How much frustration a ferromagnet on the simplex-decorated NbO net survives, J = (−1, J₂, −0.5)

Spins 1/2 sit on the infinite NbO net with every site replaced by a fully connected group of sites, one for each of its bonds. Its 3D cell has twelve sites (A1 to A12), and A7(−1,−1,0) is A7 shifted by (−1,−1,0) cells. Each cell's 24 bonds form three symmetry classes:
class 1, J₁ = −1: A1–A3, A1–A4, A2–A3, A2–A4, A5–A6, A5–A8, A6–A7, A7–A8, A9–A10, A9–A12, A10–A11, A11–A12 (making squares)
class 2, J₂ > 0: A1–A2, A3–A4, A5–A7, A6–A8, A9–A11, A10–A12 (making dimers)
class 3, J₃ = −0.5: A1–A7(−1,−1,0), A2–A5, A3–A9, A4–A11(−1,0,−1), A6–A10(0,1,0), A8–A12(0,0,−1) (making dimers)
H = Σ J Sᵢ·Sⱼ counts each bond once, with ħ = 1. Bound J₂*, the largest J₂ at which the fully polarized state is a ground state.

Bounds are rounded outwards (lower ones down, upper ones up). Gaps and percentages come from the printed bounds.

Let p₁, p₂, p₃ average the singlet projector Π = 1/4 − S·S by class. A cell's energy exceeds the polarized state's by 12p₁ − 6J₂p₂ + 3p₃. Three spins obey aΠ₁₂ + bΠ₂₃ ≥ Π₁₃/(1/a + 1/b) for a, b > 0, like conductances in series. The path A1–A4–A2 spans a class-2 bond. Sharing each ferromagnetic coupling among that path's symmetry copies gives 1 to each of its two class-1 bonds. So J₂* ≥ 1/(2 × 1) = 1/2.

To test magnons of long wavelength, tilt the spins by small angles proportional to u = 0, 0, 0, 0, 0, 1, 1, 0, 0, 0, 0, 0 on A1, A2, A3, A4, A5, A6, A7, A8, A9, A10, A11, A12, growing by 0, 1 and 0 per cell along the axes. A bond's Π is then proportional to (Δu)², and by class Σ(Δu)² is 2 × 1² = 2, 2 × 1² = 2 and 0. So J₂* ≤ 2/2 = 1.

Each of these optimized states lies below the polarized one for J₂ over its entry, by interval arithmetic.
state | J₂* ≤
two magnons over 3000 nearby relative positions, with Bloch phases (0°, 0°, 0°) per cell | 0.689
three magnons over 9000 nearby relative positions, with Bloch phases (180°, 180°, 180°) per cell | 0.708
four magnons over 12000 nearby relative positions, with Bloch phases (0°, 0°, 0°) per cell | 0.659
one 16-site and one 8-site cluster, repeated by (1,1,0) (1,0,1) (0,1,1), with p₂ = 0.99 | 0.616
two 12-site clusters joined by four 4-site, two 3-site and one 2-site gate, repeated by (1,1,2) (1,0,0) (0,1,0), with p₂ = 0.98 | 0.608

Spread the coefficients of 12p₁ − 6J₂p₂ + 3p₃ over a cluster to make an operator W, perhaps with added terms whose weights cancel over equivalent places. If W ≥ 0, then summing its symmetry copies shows that no state lies below the polarized one, so J₂* ≥ J₂. Here are six of 42 clusters tried with tuned weights, each the best trade-off of bound and simplicity in its size range, except V, picked as a weaker contrast:
I, a class-1 bond with its four neighbours: A1, A3, A2, A4, A9, A7(−1,−1,0)
II, a tetrahedron with its four neighbours: A1, A2, A3, A4, A5, A9, A7(−1,−1,0), A11(−1,0,−1)
III, a class-3 bond with its six neighbours and two further sites: A1, A7(−1,−1,0), A2, A5(−1,−1,0), A5, A2(−1,−1,0), A3, A4, A6(−1,−1,0), A8(−1,−1,0)
IV, A1 with its four neighbours and seven further sites: A1, A7(−1,−1,0), A2, A5(−1,−1,0), A5, A3, A4, A2(−1,−1,0), A6(−1,−1,0), A8(−1,−1,0), A9, A11(−1,0,−1)
V, a class-3 bond with its six neighbours and four further sites: A1, A7(−1,−1,0), A2, A5(−1,−1,0), A3, A4, A6(−1,−1,0), A8(−1,−1,0), A9, A10(−1,0,0), A11(−1,0,−1), A12(−1,−1,−1)
VI, a class-3 bond with its six neighbours and six further sites: A1, A7(−1,−1,0), A2, A5(−1,−1,0), A5, A2(−1,−1,0), A3, A4, A6(−1,−1,0), A8(−1,−1,0), A9, A10(−1,0,0), A11(−1,0,−1), A12(−1,−1,−1)
The table has the best J₂ at which a search by Newton's method certified each, to 0.001, with the number of free weights in brackets.
cluster | sites | equal weights | tuned weights | added pair terms | added four-site terms | gap relative to 0.608 | seconds
I | 6 | 0.567 | 0.567 (2) | 0.568 (3) | 0.569 (9) | 6.4% | 0.2
II | 8 | 0.569 | none free | none free | none free | 6.4% | 0.2
III | 10 | 0.564 | 0.586 (3) | 0.586 (5) | 0.586 (15) | 3.6% | 1
IV | 12 | 0.555 | 0.586 (9) | 0.588 (24) | not run | 3.3% | 7
V | 12 | 0.562 | 0.570 (3) | 0.570 (6) | not run | 6.3% | 3
VI | 14 | 0.576 | 0.587 (4) | 0.589 (11) | not run | 3.1% | 12

At J₂ = 0.58, number the sites of III from 1 to 10 and share out these weights evenly:
Π, class 1, total 12: 6.1 over 1–7, 1–8, 2–9, 2–10; 5.9 over 3–7, 3–8, 4–9, 4–10
Π, class 2, total −3.48: −2.78 over 1–3, 2–4; −0.7 over 7–8, 9–10
Π, class 3, total 3: 1.5 over 1–2; 1.5 over 3–5, 4–6
Interval Cholesky factorization proves W ≥ 0.020 outside the polarized multiplet, where it vanishes, so J₂* ≥ 0.58. The table's 0.586 comes from a separate certificate at that J₂, with the weights tuned to seven decimals.

The best lower bound is the table's entry for VI with added pair terms, whose certificate isn't printed. So 0.589 ≤ J₂* ≤ 0.608. Cluster VI closes 82% of the distance from 0.5 to 0.608. The softest single magnon found would put the threshold at 1.000, which the state of two 12-site clusters joined by four 4-site, two 3-site and one 2-site gate proves too high by at least 0.392.